Electrons at fillings 2/9, 3/8 and 3/5 of the lowest Landau level, with Yukawa repulsion

Spin-polarized electrons on the infinite plane are confined to the lowest Landau level, with ν particles per flux quantum. Lengths are in magnetic lengths ℓ, and energies in e²/ℓ. The pair potential is v(r) = exp(−0.3r)/r, with transform v̂(k) = 2π/√(k² + 0.09). We bound ε, the least interaction energy per particle less the uniform mean field, in this projected model.

Bounds are rounded outwards: lower ones and their terms down, and upper ones (the trial states' energies) up. Gaps and percentages come from the printed numbers.

The guiding centres Rⱼ have a structure factor s = ⟨|Σⱼ exp(ik·Rⱼ)|²⟩/N ≥ 0, averaged over angles and without the mean density's peak. Write x = k² and [f] = ∫s f exp(−x/2) dx. A particle has on average aₘ = 2ν − 2(−1)ᵐ + [Lₘ] ≥ 0 partners of relative angular momentum m, with Laguerre's Lₘ(x). The statistics make aₘ = 0 for even m. Pairs of holes can't be negative in number either, so aₘ ≥ 8 − 4/ν for odd m. With U = v̂/(4π), ε = ε₀ + [U]/2, where ε₀ = −½∫U exp(−x/2) dx = −0.50092, rounded down. Since s ≥ 0, any W ≤ U has [W] ≤ [U]. A certificate is a W whose moment the constraints bound from below. Interval arithmetic proves each inequality for all x > 0.

Those are the pair constraints. For three-fermion operators O, ⟨O†O + OO†⟩ ≥ 0 gives matrix conditions on the same unknowns. T2 is for a pair with odd m and a hole with angular momentum j about it, up to some m + j. Its diagonal is aₘ/4 + [ψ] ≥ 1, where ψ = 2(i!/(i + l)!) xˡ Lᵢ⁽ˡ⁾(x)² exp(−x/2), i = min(m, j) and l = |m − j|. T1 is for three particles, up to some total angular momentum, and starts with 3a₁ + a₃ ≥ 16 − 16/(3ν).

ν = 2/9.
W = 0.469L₀ + 0.095L₁ + 0.027L₂ + 0.008L₃ = 0.599 − 0.173x + 0.051x²/2 − 0.008x³/6 ≤ U

x | 0.5 | 1 | 1.9 | 4 | 7.7 | 10 | 15
U | 0.6509 | 0.4789 | 0.3544 | 0.2472 | 0.1791 | 0.1574 | 0.1287
W | 0.5187 | 0.4502 | 0.3532 | 0.2297 | 0.1701 | 0.0857 | −0.7585

So [W] = 0.786 − 1.198ν + 0.095a₁ + 0.008a₃, and ε ≥ −0.50092 + 0.25988 = −0.24104.

ν = 3/8.
W = 0.432L₀ + 0.072L₁ + 0.017L₂ + 0.004L₃ = 0.525 − 0.118x + 0.029x²/2 − 0.004x³/6 ≤ U

x | 0.5 | 1 | 2 | 2.7 | 4 | 8 | 15
U | 0.6509 | 0.4789 | 0.3459 | 0.2993 | 0.2472 | 0.1758 | 0.1287
W | 0.4695 | 0.4208 | 0.3417 | 0.2990 | 0.2423 | 0.1677 | −0.2325

So [W] ≥ 0.35936 + 0.06a₁ + 0.004(3a₁ + a₃ − 16/9), and ε ≥ −0.50092 + 0.17968 = −0.32124.

ν = 3/5.
W = 0.433L₀ + 0.073L₁ + 0.018L₂ + 0.005L₃ = 0.529 − 0.124x + 0.033x²/2 − 0.005x³/6 ≤ U

x | 0.5 | 1 | 2 | 2.8 | 4 | 7.2 | 10 | 15
U | 0.6509 | 0.4789 | 0.3459 | 0.2941 | 0.2472 | 0.1852 | 0.1574 | 0.1287
W | 0.4710 | 0.4207 | 0.3403 | 0.2929 | 0.2437 | 0.1805 | 0.1057 | −0.4310

So [W] ≥ 0.22408 + 0.058(a₁ − 4/3) + 0.005(3a₁ + a₃ − 64/9), and ε ≥ −0.50092 + 0.11204 = −0.38888.

Upper bounds come from Hartree–Fock states. Uniform occupation gives νε₀, and each density wave adds its direct energy less its exchange. Laughlin's 1/p state has aₘ = 0 for m < p, so its energy is at most the largest that the constraints then allow. One crystal that converged poorly is left out.

State | ν = 2/9 | ν = 3/8 | ν = 3/5
uniform occupation | −0.1113 | −0.1878 | −0.3005
stripes | −0.1951 (period 4.7) | −0.2698 (period 4.1) | −0.3538 (period 4.1)
triangular Wigner crystal | −0.2209 | −0.2868 | −0.3637 (of holes)
Laughlin fluid | −0.0337 (1/3 with quasiholes) | – | –
triangular crystal of 2-particle bubbles | – | −0.2618 | −0.3500 (of holes)
domains of Laughlin's 1/3 and 2/3 | – | −0.1962 | −0.2948

Optimized lower bounds follow, first from the pair constraints up to a given m, and last with one group of them left out.

Constraints | ν = 2/9 | ν = 3/8 | ν = 3/5 | Time
s ≥ 0 alone | −0.5010 | −0.5010 | −0.5010 | –
m ≤ 1 | −0.2626 | −0.3287 | −0.3929 | 0.03 s
m ≤ 3 | −0.2394 | −0.3230 | −0.3903 | 0.03 s
m ≤ 5 | −0.2351 | −0.3218 | −0.3893 | 0.04 s
m ≤ 7 | −0.2348 | −0.3218 | −0.3893 | 0.05 s
m ≤ 11 | −0.2346 | −0.3210 | −0.3888 | 0.09 s
m ≤ 15 | −0.2345 | −0.3210 | −0.3888 | 0.1 s
m ≤ 19 | −0.2344 | −0.3209 | −0.3888 | 0.1 s
pairs and T1 to 15 | −0.2344 | −0.3196 | −0.3875 | 0.2 s
pairs and T2 to 4 | −0.2344 | −0.3209 | −0.3888 | 0.1 s
pairs and T2 to 10 | −0.2338 | −0.3153 | −0.3838 | 0.7 s
pairs and T1 to 15 and T2 to 16 | −0.2322 | −0.3145 | −0.3830 | 1.5 s
m ≤ 19 without the statistics' zeros | −0.2345 | −0.3227 | −0.3902 | –
m ≤ 19 without aₘ ≥ 0 | −0.3025 | −0.3415 | −0.3888 | –
m ≤ 19 without hole pairs | – | – | −0.3989 | –

With gaps relative to the best trial state's gain over uniform occupation:
At ν = 2/9, −0.2322 ≤ ε ≤ −0.2209 (10%); T1 and T2 close 16% of the gap that pairs leave.
At ν = 3/8, −0.3145 ≤ ε ≤ −0.2868 (28%); T1 and T2 close 19% of the gap that pairs leave.
At ν = 3/5, −0.3830 ≤ ε ≤ −0.3637 (31%); T1 and T2 close 23% of the gap that pairs leave.

The first amplitudes at the relaxations' optima are uncertified, and 0 means under 0.0005.

m | 1 | 3 | 5 | 7
pseudopotential Vₘ | 0.234 | 0.0978 | 0.0575 | 0.0385
ν = 2/9: aₘ with pair constraints | 0 | 0 | 0 | 3.39
with T1 and T2 | 0 | 0 | 1.16 | 0.89
in the best trial state | 0.03 | 0.31 | 1.03 | 1.64
ν = 3/8: aₘ with pair constraints | 0 | 1.37 | 4.63 | 0.57
with T1 and T2 | 0 | 2.40 | 2.16 | 1.13
in the best trial state | 0.46 | 1.80 | 2.13 | 1.34
ν = 3/5: aₘ with pair constraints | 1.33 | 2.70 | 4.21 | 1.43
with T1 and T2 | 1.37 | 3.33 | 2.50 | 1.83
in the best trial state | 1.72 | 2.67 | 2.74 | 2.19